Density-matrix conditions for a seven-site piece of the triangular lattice in the attractive Hubbard model

The sites, with one orbital each, lie on a triangular grid:

 1   2
   3   4   5
         6   7

The 10 nearest-neighbour bonds are 1–2–…–7, 1–3, 2–4, 4–6 and 5–7. The Hamiltonian is H = −t Σ hᵢⱼ + U Σ nᵢ↑nᵢ↓, where hᵢⱼ = Σσ (c†ᵢσ cⱼσ + h.c.) hops along a bond. Here t = 1 and U = −2, so energies are in units of t.

We bound E₀, the lowest energy of this finite lattice model with six electrons and any spin, by minimizing ⟨H⟩ under conditions that every two-electron density matrix obeys. The dual solutions are verified in interval arithmetic.

Bounds are rounded outwards (lower ones down, upper ones up, after a tiny safety margin that can shift even round values). Gaps, gains and their percentages come from the printed numbers.

The one-electron levels are −3, −2, 0, 1 (three times) and 2, so six free electrons close a shell below a gap of 1.000. The best determinant found gives E₀ ≤ −12.9057 and a Lanczos vector of spin 0 over 1225 determinants gives E₀ ≤ −13.2252, a correlation energy of 0.3195.

Averaged over spin rotations and the eight permutations of the sites that preserve H, the one- and two-electron density matrices have 156 distinct entries, which fix ⟨H⟩ and are tied by ⟨Σnᵢ⟩ = 6 and ⟨c†c(Σnᵢ − 6)⟩ = 0. Condition D asks for ⟨A†A⟩ ≥ 0 for every combination A of products cc, which gives blocks of 28 singlet and 21 triplet pairs. Alone, it lets all 15 electron pairs take the ground state of two electrons with the one-body terms divided by 5. That energy is at least −2.2915 for a singlet and −1.0001 for a triplet, so E₀ ≥ 15×(−2.2915) = −34.3725. This puts 3.34 electrons in one orbital.

Q does the same for c†c†, and G for c†c less a constant, with 49 charge and 49 spin operators. T1 and T2 ask for ⟨A†A + AA†⟩ ≥ 0 with A made of ccc or of c†cc, in which three-electron terms cancel; T2 has 343 spin-½ and 147 spin-3/2 operators. Symmetry splits the blocks further.

conditions | largest block | seconds | E₀ ≥ | gap/correlation energy
DQ | 11 | 0.05 | −31.204 | 5627%
DG | 15 | 0.1 | −13.3250 | 31%
DQG | 15 | 0.1 | −13.2933 | 21%
DQG + T1 | 30 | 0.3 | −13.2643 | 12%
DQG + T2 terms within a bond | 18 | 0.2 | −13.2913 | 21%
DQG + T2 terms on any two sites | 39 | 0.3 | −13.2627 | 12%
DQG + T1 + T2 | 93 | 1.7 | −13.2309 | 1.8%

The optima found violate the missing conditions by these lowest eigenvalues, for A with a unit vector of coefficients over distinct products of spin orbitals.

optimum | Q (singlet, triplet) | G (charge, spin) | T1 (spin ½, 3/2) | T2 (spin ½, 3/2)
D | −1.2, −1.2 | −3.5, −6.7 | −1.5, −1.5 | −6.7, −6.7
DQ | imposed | −2.0, −2.0 | −0.50, −0.50 | −2.0, −2.0
DG | −0.020, −0.0020 | imposed | −0.019, −0.0049 | −0.032, −0.015
DQG | imposed | imposed | −0.011, −0.0038 | −0.019, −0.0098
DQG + T1 | imposed | imposed | imposed | −0.0065, −0.0037

A most violated T2 operator at the DQG optimum has 1%, 47% and 52% of its weight on one, two and three sites. Of the 0.0624 that T1 and T2 gain together, T1 alone brings 46% and T2 within bonds 3%. Taking one block out of DQG lowers its unrounded bound by 17.779 for G's spin block, 0.031 for Q's singlets, 0.007 for D's singlets, 0.006 for G's charge block and 0.001 for D's triplets, and by under 0.001 for Q's triplets. Some of the uncertified optimal moments compare with the symmetry-averaged trial state's as follows.

moment | DQ | DQG | all five | trial state
⟨n₁⟩ | 0.915 | 1.201 | 1.203 | 1.204
⟨n₂⟩ | 0.843 | 0.590 | 0.585 | 0.583
⟨n₄⟩ | 0.797 | 1.236 | 1.254 | 1.259
⟨n₁↑n₁↓⟩ | 2.275 | 0.449 | 0.441 | 0.440
⟨n₂↑n₂↓⟩ | 2.095 | 0.135 | 0.125 | 0.123
⟨n₄↑n₄↓⟩ | 1.950 | 0.450 | 0.444 | 0.445
⟨h₁₂⟩ | 0.129 | 1.030 | 1.041 | 1.045
⟨h₂₃⟩ | 0.082 | 1.125 | 1.128 | 1.128
⟨h₂₄⟩ | 0.191 | 0.788 | 0.789 | 0.788
⟨S₁·S₂⟩ | −0.005 | −0.081 | −0.086 | −0.087
⟨S₂·S₃⟩ | −0.001 | −0.094 | −0.099 | −0.100
⟨S₂·S₄⟩ | −0.011 | −0.048 | −0.053 | −0.053
natural occupation 2 | 0.995 | 1.956 | 1.960 | 1.962
natural occupation 3 | 0.995 | 1.878 | 1.888 | 1.895
natural occupation 4 | 0.847 | 0.101 | 0.098 | 0.094
natural occupation 5 | 0.802 | 0.041 | 0.034 | 0.034

As U varies, the first three rungs give these lower bounds.

U | best determinant | trial spin | E₀ ≤ | DQ | DG | DQG | last gap/correlation energy
−4 | −16.372 | 0 | −17.252 | −61.018 | −17.561 | −17.484 | 26%
1 | −8.610 | 0 | −8.706 | −8.930 | −8.740 | −8.726 | 21%
2 | −7.260 | 0 | −7.642 | −8.278 | −7.795 | −7.748 | 28%
4 | −5.229 | 0 | −6.175 | −7.664 | −6.723 | −6.651 | 50%
8 | −3.528 | 0 | −4.802 | −7.241 | −5.890 | −5.778 | 77%
16 | −2.608 | 0 | −3.861 | −6.959 | −5.412 | −5.187 | 106%